Coupled CH₃ and CD₃ tops in 2,3-dimethylpyrazine

In 2,3-dimethylpyrazine (SMILES Cc1nccnc1C), top 1 is a CH₃ on C and top 2 a CD₃ on C. Let φᵢ be top i's angle from the potential's minimum, right-handed about the bond that points out to it. With pᵢ = −i∂/∂φᵢ, yᵢ = 1 − cos 3φᵢ and sᵢ = sin 3φᵢ, the model on the torus is, in cm⁻¹,

H = 5.35p₁² + 2.73p₂² + 0.11p₁p₂ + 152y₁ + 152y₂ + 39y₁y₂ − 65s₁s₂.

The potential was fitted to MP2/def2-TZVP energies of relaxed structures (rms error 8 cm⁻¹), and the kinetic terms come from the moments of inertia; the rounded numbers define H. Each pᵢ is conserved modulo 3. Let E(σ₁,σ₂) be the lowest level with pᵢ ≡ σᵢ, and bound E(0,0), E(1,0), E(0,1), E(1,1) and E(1,−1) well enough to order them. All claims are about this model, not about experiment.

Bounds, including derived ones and the separated tops' levels, are rounded outwards (lower ones down, upper ones up), unless marked ≈. The percentage comes from the printed numbers.

First separate the tops, using 0.11p₁p₂ ≥ −0.055(p₁² + p₂²), 39y₁y₂ ≥ 0 and −65s₁s₂ ≥ −32.5(s₁² + s₂²). Then H ≥ h₁ + h₂, with h₁ = 5.295p₁² + 152y₁ − 32.5s₁² and h₂ = 2.675p₂² + 152y₂ − 32.5s₂². Plane waves with a bounded tail give their two lowest levels from below: h₁ has 47.137 and 142.48 for σ = 0, and 47.184 and 141.537 for σ = ±1; h₂ has 33.412 and 101.162 for σ = 0, and 33.413 and 101.137 for σ = ±1. The sum of the two tops' lowest levels bounds a sector's lowest level. The smaller sum with one top excited, β, bounds its next level.

sector | separable bound | β
(0,0) | 80.549 | 148.299
(1,0) | 80.596 | 148.346
(0,1) | 80.55 | 148.274
(1,1) | 80.597 | 148.321
(1,−1) | 80.597 | 148.321

Against the upper bound E(0,0) ≤ 98.4949680 found below, this is 17.9 too low (18% of E(0,0), in 400 ms), whereas the product state closest to the last Ritz vector below gives E(0,0) ≤ 100.1, 1.6 higher. Switching on one coupling at a time (uncertified), 0.11p₁p₂ moves the level by −0.0024 and leaves a slack of 0.68; 39y₁y₂ moves the level by 1.1 and leaves a slack of 1.1; −65s₁s₂ moves the level by −1.5 and leaves a slack of 16.

In waves with pᵢ = σᵢ + 3kᵢ, the diagonal is the kinetic energy plus 343, and the elements for a step in (p₁, p₂) are −95.5 for ±(3, 0), −95.5 for ±(0, 3), 26 for ±(3, 3) and −6.5 for ±(3, −3). Keep |kᵢ| ≤ M. The Ritz vector's mean and variance, evaluated exactly, go into Temple's inequality with β. In the table it first beats the separable bound at M = 2, where it is 100.31 − 653.00/(148.299 − 100.31) ≈ 86.7 for E(0,0). Differences between sectors are taken before the levels' bounds are rounded.

M | E(0,0) | E(1,0) − E(0,0) | E(0,1) − E(0,0) | E(1,1) − E(1,−1) | time
1 | [−127, 125] | [−287, 254] | [−274, 254] | [−320, 320] | 9 ms
2 | [86, 101] | [−16, 14] | [−16, 15] | [−18, 18] | 20 ms
3 | [97.88, 98.56] | [−0.8, 0.8] | [−1.0, 0.8] | [−1.1, 1.1] | 30 ms
4 | [98.480, 98.496] | [0.014, 0.048] | [−0.030, 0.018] | [−0.033, 0.033] | 50 ms
5 | [98.49478, 98.49498] | [0.03137, 0.03177] | [0.00001, 0.00067] | [−0.00047, 0.00047] | 80 ms
6 | [98.4949667, 98.4949680] | [0.031575, 0.031579] | [0.0004521, 0.0004571] | [−3.8×10⁻⁶, 3.6×10⁻⁶] | 100 ms
7 | [98.4949679, 98.4949680] | [0.031577, 0.031578] | [0.00045566, 0.00045569] | [−1.03×10⁻⁷, −0.69×10⁻⁷] | 200 ms
8 | [98.4949679, 98.4949680] | [0.031577, 0.031578] | [0.00045567, 0.00045568] | [−8.6162×10⁻⁸, −8.6069×10⁻⁸] | 200 ms

The sign of E(1,0) − E(0,0) is fixed at M = 4, the sign of E(0,1) − E(0,0) is fixed at M = 5 and the sign of E(1,1) − E(1,−1) is fixed at M = 7. The last row's bounds also put E(1,0) − E(0,1) in [0.031121, 0.031122] and E(1,1) − E(1,0) in [0.00045598, 0.00045599], so the order in 2,3-dimethylpyrazine is E(0,0) < E(0,1) < E(1,0) < E(1,1) < E(1,−1). The splitting E(1,0) − E(0,0) is 946.65 to 946.69 MHz. For independent tops the splittings would add; here the mean of E(1,±1) departs from that by an amount in [3.45×10⁻⁷, 3.46×10⁻⁷]. Alone, and uncertified, 0.11p₁p₂ would make E(1,1) − E(1,−1) equal to 1.1×10⁻⁷, and −65s₁s₂ to 2.6×10⁻⁸.

Gaps and ratios use the printed bounds unless stated. Intermediate decimals and uncertified values are each rounded from full precision. The conclusions use the row M = 8.